CH₃ torsion in peracetic acid: the A–E splitting

The CH₃ group of peracetic acid (SMILES CC(=O)OO), with the dihedrals O–C–O–O near 0° and C–O–O–H near 0°, turns about its C–C bond. In cm⁻¹, on 2π-periodic functions,

H = −5.55 d²/dφ² + V, V = 132(1 − cos 3φ)/2 − 15(1 − cos 6φ)/2.

V was fitted to MP2/def2-TZVP energies along a relaxed scan, and F = 5.55 comes from the reduced moment of inertia; the rounded numbers define H.

H mixes the waves exp(imφ) only within a class of m modulo 3. Let E_A and E_E be the lowest levels for m ≡ 0 and m ≡ 1, and bound δ = E_E − E_A. All claims are about this model, not about experiment.

Bounds, including derived ones, are rounded outwards (lower ones down, upper ones up). Widths, ratios and the difference of two Ritz values come from the printed numbers.

With c = cos 3φ, V = 51 − 66c + 15c² ≥ 0. The positive function exp(bc) has local energy Hψ/ψ = V + 49.95(bc − b²(1 − c²)). At b = 0.55 that is 35.89012 − 38.5275c + 30.10987c², least at c = 0.640, so by Barta's inequality both levels are at least 23.56.

In plane waves the diagonal is 5.55m² + 58.5, and m is coupled to m ± 3 by −33 and to m ± 6 by 3.75. For E_E keep the 3 waves m = −2, 1, 4, whose diagonal entries are 80.7, 64.05, 147.3. The lowest eigenvector of this block is about (0.544, 0.810, 0.216), and gives E_E ≤ 33.08.

Since V ≥ 0 and E_E ≤ 33.1, on the omitted waves H − E_E is at least the diagonal matrix 5.55m² − 33.1, which is 105.65 at m = −5, 238.85 at m = 7, 322.1 at m = −8 and 521.9 at m = 10, and larger beyond. Eliminating them (a Schur complement) therefore takes at most Σₘ H_am H_mb/(5.55m² − 33.1) from the block, as a matrix in a and b. The corners lose 33²/105.65 + 3.75²/322.1 = 10.351 at m = −2 and 33²/238.85 + 3.75²/521.9 = 4.5863 at m = 4; the off-diagonal entries beside them lose −1.17 and −0.518, and the diagonal loses 0.192 at m = 1. With 30.59 subtracted from its diagonal, the lowered block has the positive pivots 39.76, 7.788, 0.18. So E_E ≥ 30.59.

Keeping more waves of least |m| in each class gives:

waves | E_A | E_E | δ | width/final δ | time
1 | ≤ 58.5 | ≤ 64.1 | no bound | – | 1 ms
3 | [30.605, 31.509] | [30.59, 33.08] | [−1.0, 2.5] | 5.0 | 6 ms
5 | [30.856629, 30.856723] | [31.5586, 31.5626] | [0.7018, 0.7060] | 0.0060 | 20 ms
7 | [30.856629, 30.856689] | [31.55929, 31.55942] | [0.70260, 0.70280] | 0.00028 | 20 ms
9 | [30.8566338, 30.8566339] | [31.5593044, 31.5593050] | [0.7026705, 0.7026712] | 1.0×10⁻⁶ | 40 ms

With 1 wave the omitted floor, 49.95 at |m| = 3, is not above the rounded upper bound 58.5, so E_A has no Schur bound. Barta's bound misses E_A by 7.3, or 10 times δ, and the Schur bound overtakes it with 3 waves. The two levels' brackets separate with 5 waves. The difference of two Ritz values is no bound: with 3 waves it is 1.6. For peracetic acid the splitting is 21.065 to 21.066 GHz, 0.127 of the free rotor's value 5.55 cm⁻¹.

Changing one thing at a time:

change | waves | E_A | δ | lower end/0.7026705
CD₃ (F = 2.95) | 11 | [22.858, 22.859] | [0.06513, 0.06514] | 0.0927
CT₃ (F = 2.08) | 11 | [19.193, 19.194] | [0.01237, 0.01238] | 0.0176
cos 6φ term dropped | 9 | [36.732, 36.733] | [0.624366, 0.624367] | 0.889
coefficient 132 lowered to 110 | 9 | [26.782, 26.783] | [1.041, 1.042] | 1.48
coefficient 132 raised to 150 | 9 | [33.883, 33.884] | [0.5143, 0.5144] | 0.732

Without the term in cos 6φ H is Mathieu's operator with q = 132/49.95 ≈ 2.64264. The deep-well formula 299.7·√(2/π)·q^(3/4)·exp(−4√q) gives 0.7433, which is 1.19 times the certified 0.624366.

Gaps and ratios use the printed bounds unless stated. Intermediate decimals and uncertified values are each rounded from full precision. The final splitting is the row with 9 waves.